Dicke model of 10 + 4 qubits

Qubits with Pauli matrices X, Y, Z form groups of N = 10 and 4, and Σₛ sums over group s. They couple to an untruncated mode through q = a + a† and yₛ = ΣₛXᵢ/√Nₛ. In units of a's quantum,
H = a†a + Σ₁Zᵢ + 2Σ₂Zᵢ + 0.2qy₁ + 0.5qy₂.
Enclose the ground energy E over all spin sectors, and ⟨q²⟩.

Bounds and percentage ranges are rounded outwards (lower ends down, upper ends up), and product states' energies are rounded up. Gaps and percentage errors come from the printed numbers.

With |A|² = A†A, a†a = |a − a†|²/4 + q²/4 − 1/2, so the commuting coordinates x = (q, y₁, y₂) have the potential xᵀKx/4, with K = [1, 0.4, 1; 0.4, 0, 0; 1, 0, 0]. The qubits' splittings are Δ = 2, 4. If each group were an oscillator (Holstein–Primakoff), the squared frequencies would be the eigenvalues of diag(1, 2, 4)(K + diag(0, 2, 4)), so z³ − 21z² + 79.68z − 42.88 = 0 and z ≈ 0.644, 4.09, 16.3. The unrounded roots estimate E as (Σ√z − 7)/2 − 18 ≈ −18.0707648. A product state with ⟨X⟩ = 0, 0, and each mode in its best Gaussian state, gives E ≤ −18.00000. Ritz's method on 1705 permutation-symmetric states about it gives E ≤ −18.07009, a gain of C ≈ 0.0701.

From below, subtract |A|²/4 for one operator A on each mode and each qubit, as if the ground state were a Gaussian in x.
For a: A = (a − a†) + 0.89q + 0.14y₁ + 0.206y₂. Its commutator leaves (0.89 − 1)/2 = −0.055.
For a qubit of group 1: A = −icY + 1.416(X − y₁/√10) + (0.198q + 1.408y₁ − 0.006y₂)/√10. Its own X has the weight 1.416 + (1.408 − 1.416)/10 = 1.4152, so c = 2/1.4152 ≈ 1.413228 makes the commutator supply Z. In the sum over the group, Σ(X − y/√N)² = N − y² and its cross terms cancel, so the group costs 10(c² + 1.416²)/4 ≤ 10.00568.
For a qubit of group 2: A = −icY + 2.01(X − y₂/√4) + (0.409q − 0.009y₁ + 1.998y₂)/√4. Its own X has the weight 2.01 + (1.998 − 2.01)/4 = 2.007, so c = 4/2.007 ≈ 1.993024, and the cost is 4(c² + 2.01²)/4 ≤ 8.01225.
Let W's rows be the linear forms in x that end each A. What is left of K is
K + diag(0, 1.416², 2.01²) − WᵀW = [0.001415, 0.000297, 0.000666; 0.000297, 0.002911, −0.00241; 0.000666, −0.00241, 0.005624].
That is positive semidefinite, with the nonzero pivots 0.0014, 0.0028, 0.0030, so E ≥ −0.055 − 10.00568 − 8.01225 = −18.07293.

With more digits, and with parts of W left out:
restriction | lower bound | gap/C | time
no x in the mode's A (adiabatic) | −18.501 | 6.1 | 90 ms
W diagonal | −18.930 | 12 | 20 ms
no q in the qubits' A | −18.312 | 3.5 | 10 ms
no y in the mode's A | −18.091 | 0.30 | 20 ms
no restriction | −18.07044 | 0.0050 | 10 ms
The oscillator estimate is too low by 0.46% to 0.97% of C.

Re-optimized squares give H + 0.01q² ≥ −18.05854 and H − 0.01q² ≥ −18.08269. Subtracting E ≤ −18.07009 and dividing shows 1.155 ≤ ⟨q²⟩ ≤ 1.26 in the ground state, where a's vacuum has 1.

With one thing changed, and C taken afresh in each row:
change | product state's ⟨X⟩ | its energy | oscillator estimate | E | gap/C
mode–qubit couplings × 0.25 | 0, 0 | −18.0000000 | −18.0039825 | [−18.0039824, −18.0039807] | 4.3e-4
× 0.5 | 0, 0 | −18.000000 | −18.016233 | [−18.016219, −18.016203] | 9.9e-4
× 0.75 | 0, 0 | −18.000000 | −18.037769 | [−18.037684, −18.037598] | 0.0023
× 1.5 | 0, 0 | −18.0000 | −18.1978 | [−18.1935, −18.1891] | 0.023
× 2 | 0.445, 0.701 | −18.521 | unstable | [−18.911, −18.705] | 1.1
each N × 4 | 0, 0 | −72.000000 | −72.070765 | [−72.070683, −72.070593] | 0.0013
each N × 20 | 0, 0 | −360.000000 | −360.070765 | [−360.070754, −360.070730] | 3.4e-4